The one-dimensional soft-Coulomb model of [He–He–H]²⁺

Three electrons on a continuous line repel by w(r) = 1/√(r² + 0.25), in atomic units. Fixed nuclei of charges 2, 2 and 1 at x = −2.5, 0 and 2.5 attract each with v(x) = −2/√((x + 2.5)² + 0.25) − 2/√(x² + 0.25) − 1/√((x − 2.5)² + 0.25). E is the lowest doublet, and E′ the lowest quartet. Nuclear repulsion is not included.

Bounds, including those on v, orbital energies and Onsager's cost, are rounded outwards (lower ones down, upper ones up). Gaps and the percentage recovered come from the printed numbers.

Cutting the line at ±8 with Neumann conditions can only lower E, and v ≥ −0.707 outside. With one, two or three electrons out there, their repulsion dropped and the rest bounded as below, the energy is at least −7.231 − 0.707 = −7.938, −3.973 − 2 × 0.707 = −5.387 or −3 × 0.707 = −2.121. So a lower bound for |x| < 8 holds on the whole line, up to −7.938.

At the nuclei, v(−2.5) = −4 − 2/√6.5 − 1/√25.25 = −4.983, v(0) = −2/√6.5 − 4 − 1/√6.5 = −5.177 and v(2.5) = −2/√25.25 − 2/√6.5 − 2 = −3.182. Inside the cuts, orbitals 1 to 5 have energies of at least −3.973, −3.658, −2.566, −2.180, −1.596. Dropping w gives E ≥ −2 × 3.973 − 3.658 = −11.604.

Onsager: w is positive definite, so the three electrons with countercharges 1, 1.1 and 0.3 at −2.5, 0 and 2.5 have energy ≥ 0, self-terms included. In place of their repulsion, v becomes −1/√((x + 2.5)² + 0.25) − 0.9/√(x² + 0.25) − 0.7/√((x − 2.5)² + 0.25), at a cost of ½(3 + 1² + 1.1² + 0.3²)w(0) + 1.43w(2.5) + 0.3w(5) ≤ 5.921. The new levels inside the cuts give E ≥ −2 × 1.859 − 1.589 − 5.921 = −11.228, recovering 17% of w's effect (about 2.18).

A preliminary trial state gives E ≤ −9.41. Bazley's inequality w ≥ P[P(w + c)⁻¹P]⁻¹P − c holds for any projection P and shift c > 0. If P keeps the orbital products with energy under the cutoff −9.41 + 3c, all others stay at or above −9.41, and a finite matrix gives the bound. Projected singly, the pairs in the orbitals (1,1,2), even or odd under exchange, would trade means for harmonic means:
pair | number | ⟨w⟩ | 1/⟨1/(w + 0.2)⟩ − 0.2
(1,1) even | 1 | 1.091 | 0.844
(1,2) odd | 1.5 | 0.757 − 0.290 ≈ 0.467 | 0.428
(1,2) even | 0.5 | 0.757 + 0.290 ≈ 1.047 | 0.779
First order is about −11.604 + 1.091 + 1.5 × 0.467 + 0.5 × 1.047 ≈ −9.289. The cutoff −8.81 keeps 17 doublets and gives −9.501. The best trial state's main configurations in the first eight orbitals have these uncertified weights.
orbitals | energy | in that matrix's lowest state | in the best trial state
(1,1,2) | −2 × 3.973 − 3.658 = −11.604 | 0.9149 | 0.8867
(1,2,3) | −3.973 − 3.658 − 2.566 = −10.197 | 0.0561 | 0.0665
(1,1,4) | −2 × 3.973 − 2.180 = −10.126 | 0.0151 | 0.0188
(1,2,4) | −3.973 − 3.658 − 2.180 = −9.811 | 0.0027 | 0.0054
(1,2,2) | −3.973 − 2 × 3.658 = −11.289 | 0.0048 | 0.0037
(1,1,5) | −2 × 3.973 − 1.596 = −9.542 | 0.0022 | 0.0030
(1,1,3) | −2 × 3.973 − 2.566 = −10.512 | 0.0011 | 0.0024
all others | – | 0.0031 | 0.0135

Rayleigh–Ritz with walls at ±8 gives upper bounds, and gaps are relative to w's effect, 2.18.
c | cutoff | Neumann states | lower | upper | gap | time
0.2 | −8.81 | 17 | −9.51 | −9.39 | 5.5% | 30 ms
0.5 | −7.91 | 43 | −9.461 | −9.412 | 2.2% | 30 ms
1 | −6.41 | 112 | −9.442 | −9.421 | 0.96% | 40 ms
2 | −3.41 | 463 | −9.4314 | −9.4254 | 0.28% | 0.11 s
3 | −0.41 | 1117 | −9.4289 | −9.4263 | 0.12% | 0.58 s
With fewer states, Neumann cuts at ±3 give −9.922 inside but only −11.496 outside, and walls there give −8.611. Neumann cuts at ±5 give −9.434 inside and −8.548 outside, and walls there give −9.423. Altogether −9.4289 ≤ E ≤ −9.4263.

The same method encloses the other state.
state | bound without w (inside the cuts) | main orbitals and weight | lower | upper | minus E
lowest quartet | −10.197 | (1,2,3), 80% | −8.950044 | −8.949975 | [0.476256, 0.478925]

Moving the three nuclei gives:
spacings | nuclear repulsion | that plus E | E′ − E
1.5, 1.5 | 6w(1.5) + 2w(3) = 4.4523 | [−6.7728, −6.7653] | [1.1088, 1.1182]
2, 2 | 6w(2) + 2w(4) = 3.4066 | [−6.7346, −6.7284] | [0.67074, 0.67782]
2.5, 2.5 | 6w(2.5) + 2w(5) = 2.75141 | [−6.6775, −6.6748] | [0.476256, 0.478925]
3, 3 | 6w(3) + 2w(6) = 2.3050 | [−6.6481, −6.6416] | [0.38576, 0.39256]
4, 4 | 6w(4) + 2w(8) = 1.7379 | [−6.637, −6.624] | [0.31204, 0.32608]
The total rises at each step outwards.